Grand potential of free fermions on the hyperoctagon lattice with two types of bond at T = 1/2

The infinite hyperoctagon lattice has sites A, B, C and D in each cell (r₁,r₂,r₃). With a bare letter meaning cell 0, the bonds of type 1 are the translates of A–C(1,0,0), A–D(0,0,−1), B–C and B–D; those of type 2 are the translates of A–B and C–D(0,1,0). Spinless fermions hop with the one-particle matrix h, whose elements are −2 on type 1 and −1 on type 2, at zero chemical potential. With Boltzmann's constant 1, bound W = −T ln 2 − Ω, where Ω is the grand potential per site.

Bounds are rounded outwards (lower ones down, upper ones up), and the gaps between them come from the printed numbers.

Over h's eigenvalues ε, Ω = ⟨ε⟩/2 − T⟨ln 2cosh(ε/2T)⟩. So W is the mean of g(x) = (1/2) ln cosh(√x) over the spectrum of x = h². As a sum of T ln(1 + x/ν²) over Matsubara frequencies ν, g has derivatives of alternating sign. The largest absolute row sum of h is 5, so x ≤ 25.

Summing the squares in a row of hᵏ gives the diagonal of h²ᵏ.
h²: 2×2² + 1² = 9; h⁴: 9² + 2×4² + 4×2² = 129; h⁶: 2×28² + 17² + 2×8² + 8×4² + 2×2² = 2121; h⁸: 129² + 2×76² + 4×44² + 2×16² + 12×8² + 10×4² = 37377.

For k = 0, 1, …, the moments mₖ = ⟨xᵏ⟩ begin 1, 9, 129, 2121, 37377, 691209, 13281921, 263446857. The means of (25 − x)xᵏ begin 16, 96, 1104, 15648, 243216, 3998304.

A Gauss, Radau or Lobatto rule replaces the spectrum by a few weighted nodes with the same moments up to order K, fixing none, one or both ends of x's range as nodes. The others are the roots of a polynomial that is orthogonal under the weight which vanishes at those ends. The rule integrates a Hermite interpolant of g, whose remainder has one sign, so rules with a node at 0 give lower bounds and the others upper bounds.
K = 1: Lobatto gives (16/25) g(0) + (9/25) g(25), so W ≥ 0.775.
   Gauss gives g(9), so W ≤ 1.155.
K = 2: Radau gives (16/43) g(0) + (27/43) g(43/3), so W ≥ 0.971.
   Radau gives (16/19) g(6) + (3/19) g(25) ≈ 0.743 + 0.340, so W ≤ 1.083.
K = 3: Lobatto gives (176/575) g(0) + (128/207) g(23/2) + (17/225) g(25) ≈ 0 + 0.8345 + 0.1627, so W ≥ 0.997.
   Gauss, from the roots of x² − 20x + 51, gives (4/7) g(3) + (3/7) g(17) ≈ 0.306 + 0.735, so W ≤ 1.041.
K = 4: Radau, from the roots of 17x² − 436x + 2243, gives (512/2243) g(0) + 0.46448 g(7.1225) + 0.3073 g(18.52) ≈ 0 + 0.4599 + 0.5548, so W ≥ 1.014.
   Radau, from the roots of 11x² − 188x + 369, gives 0.4944 g((94 − √4777)/11) + 0.4679 g((94 + √4777)/11) + (2/53) g(25) ≈ 0.2124 + 0.7388 + 0.0813, so W ≤ 1.033.
K = 5: Lobatto, from the roots of 123x² − 2636x + 10265, gives 0.1831 g(0) + 0.405815 g(5.11495) + 0.38623 g(16.316) + 0.024904 g(25) ≈ 0 + 0.32045 + 0.64625 + 0.05363, so W ≥ 1.0203.
   Gauss, from the roots of 4x³ − 135x² + 1176x − 1653, gives 0.42659 g(1.7325) + 0.395722 g(11.7957) + 0.177685 g(20.2219) ≈ 0.14771 + 0.54261 + 0.33794, so W ≤ 1.0283.
K = 6: Radau, from the roots of 551x³ − 21516x² + 236877x − 612936, gives 0.14347 g(0) + 0.36886 g(3.7314) + 0.377237 g(13.9556) + 0.110432 g(21.3620) ≈ 0 + 0.23226 + 0.57399 + 0.21694, so W ≥ 1.0231.
   Radau, from the roots of 367x³ − 10497x² + 75609x − 88287, gives 0.3815 g(1.442) + 0.3178 g(9.390) + 0.28380 g(17.771) + 0.01690 g(25) ≈ 0.1134 + 0.3771 + 0.4999 + 0.0364, so W ≤ 1.0268.

Gaps are relative to the last row's midpoint, W ≈ 1.02, and some odd K are skipped.
K | W ≥ | W ≤ | gap/W
6 | 1.0231 | 1.0268 | 0.36%
7 | 1.0239 | 1.0257 | 0.18%
8 | 1.02441 | 1.02521 | 0.078%
10 | 1.02475 | 1.02494 | 0.019%
12 | 1.024824 | 1.024870 | 0.0045%
14 | 1.024838 | 1.024850 | 0.0012%
These rules and 14 exact moments took 0.3 s. The high-temperature series begins 9/4 − 43/8 + 707/30 − 70601/560 ≈ −105.6, with growing terms. Over a range of T, K = 8 gives:
T | W ≥ | W ≤
2 | 0.495897 | 0.495898
1 | 0.782325 | 0.782334
1/2 | 1.02441 | 1.02521
1/4 | 1.1724 | 1.1792
1/8 | 1.249 | 1.265

The derivatives of ½√x tanh(√x/2T) and of √x alternate too. At K = 14, the first gives the energy −1.30809 ≤ ⟨H − μN⟩ ≤ −1.30798 per site, hence for the entropy s = (⟨H − μN⟩ − Ω)/T, 0.12664 ≤ s ≤ 0.12689. The second gives −1.3465 ≤ Ω ≤ −1.3385 at T = 0.